Testing nine moments of two boson modes

The a are boson annihilation operators. Does any state have these means?
  (a) ⟨a₁⟩ = 0.4, ⟨a₁a₂⟩ = 0.12, ⟨a₁a₂²⟩ = 0, ⟨a₁†a₁⟩ = 1.44, ⟨a₂†a₂⟩ = 0.1, ⟨a₁†a₁a₂⟩ = 0.08, ⟨a₂†a₁a₂⟩ = −0.04, ⟨a₁†a₁a₂²⟩ = 0, ⟨a₁†a₂†a₁a₂⟩ = 0.08
  (b) ⟨a₁⟩ = −0.25, ⟨a₁a₂⟩ = −0.1, ⟨a₁a₂²⟩ = 0, ⟨a₁†a₁⟩ = 0.45, ⟨a₂†a₂⟩ = 0.5, ⟨a₁†a₁a₂⟩ = 0.1, ⟨a₂†a₁a₂⟩ = 0.15, ⟨a₁†a₁a₂²⟩ = 0, ⟨a₁†a₂†a₁a₂⟩ = 0.05
  (c) ⟨a₁⟩ = 0, ⟨a₁a₂⟩ = −0.3, ⟨a₁a₂²⟩ = 0.3, ⟨a₁†a₁⟩ = 0.45, ⟨a₂†a₂⟩ = 0.05, ⟨a₁†a₁a₂⟩ = 0.1, ⟨a₂†a₁a₂⟩ = −0.5, ⟨a₁†a₁a₂²⟩ = 0.1, ⟨a₁†a₂†a₁a₂⟩ = 0.2
  (d) ⟨a₁⟩ = 0.1, ⟨a₁a₂⟩ = 0, ⟨a₁a₂²⟩ = 0, ⟨a₁†a₁⟩ = 0.5, ⟨a₂†a₂⟩ = 0.5, ⟨a₁†a₁a₂⟩ = 0.2, ⟨a₂†a₁a₂⟩ = 0.1, ⟨a₁†a₁a₂²⟩ = −0.1, ⟨a₁†a₂†a₁a₂⟩ = 0.1

(a) For A = x₁·a₁ + x₂·a₂† + x₃·a₂†a₁ + x₄·a₁a₂ with real x, every state has ⟨A†A⟩ = xᵀMx ≥ 0. Here Mᵢⱼ is the real part of ⟨Oᵢ†Oⱼ⟩, for the operators O in A. The given means are real, so the adjoint of each operator has the same mean:
  M₁₁ = ⟨a₁†a₁⟩; M₁₂ = ⟨a₁a₂⟩; M₁₃ = ⟨a₁†a₁a₂⟩; M₁₄ = ⟨a₁†a₁a₂⟩
  M₂₂ = 1 + ⟨a₂†a₂⟩; M₂₃ = ⟨a₁⟩ + ⟨a₂†a₁a₂⟩; M₂₄ = ⟨a₁a₂²⟩
  M₃₃ = ⟨a₁†a₁⟩ + ⟨a₁†a₂†a₁a₂⟩; M₃₄ = ⟨a₁†a₁a₂²⟩
  M₄₄ = ⟨a₁†a₂†a₁a₂⟩
With the given numbers, M = [[1.44, 0.12, 0.08, 0.08], [0.12, 1.1, 0.36, 0], [0.08, 0.36, 1.52, 0], [0.08, 0, 0, 0.08]]. No principal 2 × 2 minor is negative. Completing squares,
  50xᵀMx = 4(x₁ + x₄)² + (1/17)(34x₁ + 3x₂ + 2x₃)² + (2/2737)(75x₂ + 322x₃)² + (8108/161)x₂².

No square has a negative coefficient, which proves nothing by itself. But the means are those of (3 + 2a₁† − a₂† + 2a₁†a₂† + 4a₁†²)|0⟩, of squared norm 50.

(b) With the given numbers, M = [[0.45, −0.1, 0.1, 0.1], [−0.1, 1.5, −0.1, 0], [0.1, −0.1, 0.5, 0], [0.1, 0, 0, 0.05]]. Completing squares,
  20xᵀMx = (2x₁ + x₄)² + (1/5)(5x₁ − 2x₂ + 2x₃)² + (2/115)(−3x₂ + 23x₃)² + (668/23)x₂².

The means pass, and are those of (−2 + 2a₁† + 3a₂† + a₁†a₂† − a₁†²)|0⟩, of squared norm 20.

(c) With the given numbers, M = [[0.45, −0.3, 0.1, 0.1], [−0.3, 1.05, −0.5, 0.3], [0.1, −0.5, 0.65, 0.1], [0.1, 0.3, 0.1, 0.2]]. Completing squares,
  20xᵀMx = (x₁ + 3x₂ + x₃ + 2x₄)² + (1/8)(8x₁ − 9x₂ + x₃)² + (95/8)(−x₂ + x₃)² − 10x₂².

The squared forms are independent, so a negative coefficient makes xᵀMx negative for some x, and no state has these means. For example, A = a₁ + a₂† − 2a₁a₂ + a₂†a₁ demands 1 + 2⟨a₁⟩ + 2⟨a₁a₂⟩ + 2⟨a₁†a₁⟩ + ⟨a₂†a₂⟩ − 4⟨a₁a₂²⟩ + 2⟨a₂†a₁a₂⟩ − 2⟨a₁†a₁a₂⟩ − 4⟨a₁†a₁a₂²⟩ + 5⟨a₁†a₂†a₁a₂⟩ ≥ 0, but 1 + 2·(−0.3) + 2·0.45 + 0.05 − 4·0.3 + 2·(−0.5) − 2·0.1 − 4·0.1 + 5·0.2 = −0.45.

(d) With the given numbers, M = [[0.5, 0, 0.2, 0.2], [0, 1.5, 0.2, 0], [0.2, 0.2, 0.6, −0.1], [0.2, 0, −0.1, 0.1]]. Completing squares,
  10xᵀMx = (1/15)(15x₂ + 2x₃)² + (2x₁ − x₃ + x₄)² + (x₁ + 4x₃)² − (169/15)x₃².

No state has these means: A = a₁ − 2a₁a₂ − a₂†a₁ demands 2⟨a₁†a₁⟩ − 6⟨a₁†a₁a₂⟩ + 4⟨a₁†a₁a₂²⟩ + 5⟨a₁†a₂†a₁a₂⟩ ≥ 0, but 2·0.5 − 6·0.2 + 4·(−0.1) + 5·0.1 = −0.1.